The low levels of LiH₃⁵⁺ as an uneven chain

Nuclei 1–4, of charges 1, 3, 1, 1, are fixed on the z axis at 0, 0.8, 1.6 and 3.2. An electron in ℝ³, at distances r₁, …, r₄ from them, has H = −½Δ − 1/r₁ − 3/r₂ − 1/r₃ − 1/r₄ in atomic units. Which levels lie below −2, and in what order?

Bounds are rounded outwards (lower ones down, upper ones up). Gaps come from the printed bounds, as does the estimate's percentage error, which is rounded down.

The point group is C∞v, and no two sites are equivalent. Sectors with axial angular momentum 0, 1, 2 are σ, π, δ; π is 2-fold. The second level of σ is called 2σ. One s orbital on each of the 4 sites spans 4×σ, and the 12 p orbitals span 4×σ and 4×π.

Charge 3 alone has shells at −9/2, −9/8 and −1/2, and the others add −2.92 at its site. First-order perturbation theory within each shell is uncertified, and its states needn't resemble the true ones. Matched to each sector's levels by rank, it puts 1σ near −7.347, 2σ near −3.283, 1π near −2.784, 3σ near −2.633 and 4σ near −1.636.

By Birman–Schwinger, the levels below −(2)²/2 are as many as the eigenvalues above 2 of Σ ZᵢPᵢₙ/n, where Zᵢ is site i's charge and Pᵢₙ projects on its shell n of Sturmians (hydrogen orbitals with exponent 2) in the inner product of −½Δ + 2. Past shell N, replacing 1/n by 0 can only lower that count, and by 1/(N+1) only raise it. The larger count is finite once 6/(N+1) < 2, from N = 3 on. Interval arithmetic gives these numbers of levels in each sector, and of states in all:
N | σ | π | others | states | time
2 | ≥2 | ≥1 | ≥0 | ≥4 | 20 ms
3 | 3–5 | 1 | 0 | 5–7 | 30 ms
4 | 3–4 | 1 | 0 | 5–6 | 30 ms
6 | 4 | 1 | 0 | 6 | 40 ms
Once angular momentum 3 has no level, the centrifugal term empties all higher ones. So exactly 6 states, not counting spin, lie below −2.

Moving the exponent from 2 until a count changes encloses each level E.
level | N=4 (0.1 s) | N=8 (0.1 s) | N=20 (2.0 s) | functions | last gap/(−E)
1σ | [−7.71, −6.88] | [−7.45, −7.28] | [−7.397, −7.381] | 840 | 0.2%
2σ | [−3.92, −3.52] | [−3.811, −3.760] | [−3.7988, −3.7967] | 840 | 0.06%
3σ | [−3.21, −2.63] | [−3.02, −2.89] | [−2.973, −2.961] | 840 | 0.4%
4σ | [−2.44, −1.95] | [−2.290, −2.218] | [−2.2653, −2.2594] | 840 | 0.3%
1π | [−3.07, −2.76] | [−2.996, −2.968] | [−2.98992, −2.98915] | 760 | 0.03%
Of 4 pairs of levels in different sectors, these columns order 3, 3 and 4. N = 20 proves 1σ < 2σ < 1π < 3σ < 4σ.

The first excitation, to 2σ, costs between 3.58 and 3.61. Among the pairs of levels in different sectors that the first-order estimate orders, these bounds confirm 4 and reverse none. The estimate −1.636 for 4σ is at least 27% too high.

With all lengths times 0.5, N = 20 gives 1σ in [−9.6012, −9.5959], 2σ in [−4.5940, −4.5925], 1π in [−3.61888, −3.61864], 3σ in [−3.3397, −3.3358] and 4σ in [−2.2849, −2.2832]. So these levels have the same order at both sizes.